Boundary terms in a cluster bound for the two-orbital Kanamori model on the hexagonal close-packed lattice at n = 2

Spin-½ electrons move on an infinite three-dimensional lattice with sites A and B in each cell. Each site i also has a second orbital, labelled i′. Each cell's bonds, with the far end's cell offset in brackets, are of two types:
  α: A–B, B–A(1,0,0), B–A(0,1,0), B–A(0,0,1), B–A(1,0,1), B–A(0,1,1)
  β: A–A(1,0,0), B–B(1,0,0), A–A(0,1,0), B–B(0,1,0), A–A(1,−1,0), B–B(1,−1,0)
Each site has twelve bonds.

  H = Σ_bonds [−t T_ij − t′ T_i′j′] + Σ_sites [U d_i + U₂ d_i′ + ε′ n_i′ + U′ n_i n_i′ − J_H(2 S_i·S_i′ + (1/2) n_i n_i′ − P_ii′)],

with T_ij = Σ_σ (c†_iσ c_jσ + h.c.), n_i = n_i↑ + n_i↓, d_i = n_i↑ n_i↓, S_i the spin at i and P_ij = c†_i↑ c†_i↓ c_j↓ c_j↑ + h.c. Here t = 1, t′ = 1, U = 8, U₂ = 8, ε′ = 2, U′ = 4 and J_H = 2. There are n = 2 electrons per site, or 4 per cell, and e is the ground-state energy per site.

Take the cluster A000 B000 A010, with sites numbered 1 to 3 in that order. Sites are named by position, so B100 is site B of cell (1,0,0). Which equalities between the means of equivalent operators raise its lower bound on e most, starting from equal weights?

Bounds are rounded outwards (lower ones down, upper ones up). Gaps and percentages come from the printed numbers.

Averaging a ground state over the lattice's symmetries keeps its energy and gives equivalent terms equal means. All sites are equivalent. So if a cluster operator h has the same total coefficient, for each type of term, as one cell of H − μ Σ (n_i + n_i′), then 2e − 4μ = ⟨h⟩, which is at least the lowest level λ of h over all sectors of particle number and Sᶻ. Each bound has its own best μ, and a cluster's means refer to a mixture of the lowest states of h with the right density. The cluster has the bonds α 12 23, β 13. Equal weights give
  h = −3(T_12 + T_1′2′ + T_23 + T_2′3′) − 6(T_13 + T_1′3′) + (16/3)(d_1 + d_1′ + d_2 + d_2′ + d_3 + d_3′) + 2(n_1 n_1′ + n_2 n_2′ + n_3 n_3′) − (8/3)(S_1·S_1′ + S_2·S_2′ + S_3·S_3′) + (4/3)(P_11′ + P_22′ + P_33′) + (4/3)(n_1′ + n_2′ + n_3′) − μ[(2/3)(n_1 + n_1′ + n_2 + n_2′ + n_3 + n_3′)],
and e ≥ −6.6267 at μ ≈ 13.14. The largest sector has 400 states. Some of the means that should agree are (uncertified)
  d_1 0.176, d_2 0.118;
  d_1′ 0.176, d_2′ 0.118;
  n_1 n_1′ 0.845, n_2 n_2′ 1.248;
  S_1·S_1′ 0.027, S_2·S_2′ 0.194;
  P_11′ −0.018, P_22′ 0.00003;
  n_1′ 0.941, n_2′ 1.118;
  n_1 0.941, n_2 1.118.

Upper bounds come from trial states. Uncorrelated sites, filled at random so as to minimize just the on-site terms, have energy 4. A Hartree–Fock state in a doubled cell (local spins up to 0.44 per orbital, hardly any net spin) gives e ≤ 2.5865. Separate rods holding 1/3 of the bonds, in matrix-product states of bond dimension 50, give e ≤ 3.3651. A gap is the distance from a lower bound to 2.5865, relative to the energy 4 − 2.5865 = 1.4135 gained over the uncorrelated sites.

If operators F and G are equivalent in the lattice, a multiple of F − G may be added to h, and the best one forces ⟨F⟩ = ⟨G⟩. Below, operators are averaged over the permutations generated by (1 3). We write X_ij = Σ_σ (c†_iσ c_jσ + h.c.) n_i,−σ and R_kij = c†_k↑ c†_k↓ (c_i↓ c_j↑ + c_j↓ c_i↑) + h.c. For the five types of operator whose means disagree most, among simple ones on up to three orbitals, imposing just the most violated relation gives
  n_2 n_2′ − n_1 n_1′, with mean 0.403: e ≥ −6.3117;
  X_21 − X_12, with mean 0.237: e ≥ −6.2748;
  X_2′1′ − X_1′2′, with mean 0.236: e ≥ −6.3666;
  n_1 n_2 n_2′ − n_1 n_1′ n_2, with mean 0.221: e ≥ −6.5226;
  n_1′ n_2 n_2′ − n_1 n_1′ n_2′, with mean 0.220: e ≥ −6.4182.
Each step below makes such trials and keeps the best, reoptimizing all coefficients. An arrow is a translation, and ~ another symmetry.
step | F | G | their sites | ⟨F⟩, ⟨G⟩ before | both after | lower bound | its rise as a share of the starting gap
1 | X_21 | X_12 | B000 A000 ~ A000 B000 | 0.454, 0.217 | 0.239 | −6.2748 | 3.8%
2 | n_2 T_1′2′ | n_1 T_1′2′ | B000 A000 ~ A000 B000 | 0.905, 0.610 | 0.498 | −6.2150 | 0.6%
3 | X_2′1′ | X_1′2′ | B000 A000 ~ A000 B000 | 0.449, 0.225 | 0.251 | −5.9787 | 2.6%
4 | S_2·S_2′ | S_1·S_1′ | B000 ~ A000 | 0.169, 0.028 | 0.039 | −5.8129 | 1.8%
5 | R_21′2′ | R_11′2′ | B000 A000 ~ A000 B000 | 0.077, −0.036 | 0.012 | −5.7648 | 0.5%
6 | n_2 | n_1 | B000 ~ A000 | 1.166, 1.024 | 1.001 | −5.7093 | 0.6%
7 | n_2′ d_1 | n_1′ d_2 | B000 A000 ~ A000 B000 | 0.202, 0.109 | 0.183 | −5.6221 | 0.9%
8 | P_11′ | P_22′ | A000 ~ B000 | −0.019, −0.185 | −0.023 | −5.5917 | 0.3%
9 | n_1 d_1′ | n_2 d_2′ | A000 ~ B000 | 0.170, 0.056 | 0.152 | −5.5221 | 0.8%
10 | n_2′ T_12 | n_1′ T_12 | B000 A000 ~ A000 B000 | 0.552, 0.446 | 0.421 | −5.5066 | 0.2%
11 | d_1 | d_2 | A000 ~ B000 | 0.233, 0.198 | 0.208 | −5.4694 | 0.4%
12 | n_2′ | n_1′ | B000 ~ A000 | 0.990, 0.930 | 0.927 | −5.4317 | 0.4%

At step 7 the largest mismatch, 0.124 between n_2′ T_12 and n_1′ T_12, would have gained 0.0182, against 0.0872 for the one kept. Steps 1, 2, 3, 5, 7, 9 and 10 bring in operators that h did not contain. Rounded to three decimals, the final certificate, at μ = 13.346, adds to h
  −0.318(X_21 − X_12) + 1.025(n_2 T_1′2′ − n_1 T_1′2′) + 2.371(X_2′1′ − X_1′2′) + 2.571(S_2·S_2′ − S_1·S_1′) + 0.251(R_21′2′ − R_11′2′) + 5.344(n_2 − n_1) − 2.343(n_2′ d_1 − n_1′ d_2) + 1.057(P_11′ − P_22′) + 2.558(n_1 d_1′ − n_2 d_2′) + 0.559(n_2′ T_12 − n_1′ T_12) + 6.835(d_1 − d_2) + 2.233(n_2′ − n_1′).
With 0, 1, 2, … electrons the lowest levels are about 0.00, −18.75, −34.92, −49.79, −63.78, −64.247, −64.247, −64.248, −64.248, −63.70, −60.48, −53.15, −42.77. The proved minimum gives e ≥ [−64.2483 + 13.346 × 4]/2 ≥ −5.4322. A separate certificate, not shown, has less rounded coefficients, and its own minimum over all particle numbers gives −5.4317.

Optimizing the weights of H's terms imposes 7 relations and gives −5.4221. Whole families (on any orbitals, primed or not), with Y_ij = Σ_σ (c†_iσ c_jσ + h.c.)(n_i,−σ − n_j,−σ)² and S_ij = ½ c†_i σ c_j + h.c. (σ being the Pauli matrices), add to that:
family | more relations | lower bound | share of that gap closed
+ n_i d_j | 6 | −5.3810 | 0.5%
+ X_ij | 6 | −5.3937 | 0.4%
+ n_k n_i n_j | 2 | −5.4135 | 0.1%
+ n_k S_i·S_j | 6 | −5.4137 | 0.1%
+ n_i n_j | 1 | −5.4139 | 0.1%
+ S_k·S_ij | 6 | −5.4175 | 0.1%
+ the families on up to two orbitals together | 21 | −5.3641 | 0.7%
+ the families on up to three orbitals together | 59 | −5.3510 | 0.9%
The single families' largest mismatches at the optimized weights are n_1′ d_1 0.183 against n_2′ d_2 0.144; X_2′1′ 0.345 against X_1′2′ 0.268; n_1′ n_2 n_2′ 0.800 against n_1 n_1′ n_2′ 0.751; n_2 S_1·S_1′ 0.048 against n_1 S_2·S_2′ 0.041; n_1′ n_2 0.993 against n_1 n_2′ 0.946; S_1·S_1′2′ −0.007 against S_2·S_1′2′ −0.023.
The families d_k S_i·S_j, d_i d_j, n_k T_ij, S_i·S_j, R_kij, d_k T_ij, T_ij, P_ij and Y_ij, with 32 relations in all, gain next to nothing alone and have no row. The last row took 1 s from a warm start, and the twelve chosen relations reach 94% of its gain over their starting point.

The gap 7.9375 of the best bound splits among the terms of H by the difference of their uncertified means:
term | coefficient per site | mean in the bound | in the best trial state | part of the gap
d_i | 8 | 0.2252 | 0.0585 | −1.334
d_i′ | 8 | 0.1576 | 0.0585 | −0.793
n_i n_i′ | 3 | 0.9510 | 1.0000 | 0.147
S_i·S_i′ | −4 | 0.0385 | 0.1915 | −0.612
P_ii′ | 2 | −0.0200 | 0.0000 | 0.040
n_i′ | 2 | 0.9211 | 1.0000 | 0.158
T_ij on α bonds | −3 | 0.4814 | 0.2264 | 0.765
T_i′j′ on α bonds | −3 | 0.6021 | 0.2264 | 1.127
T_ij on β bonds | −3 | 1.4953 | 0.2041 | 3.874
T_i′j′ on β bonds | −3 | 1.7261 | 0.2041 | 4.566

Result: −5.3510 ≤ e ≤ 2.5865, a gap of 562%. The lower bound comes from adding the families on up to three orbitals together, by a separate certificate that is not shown.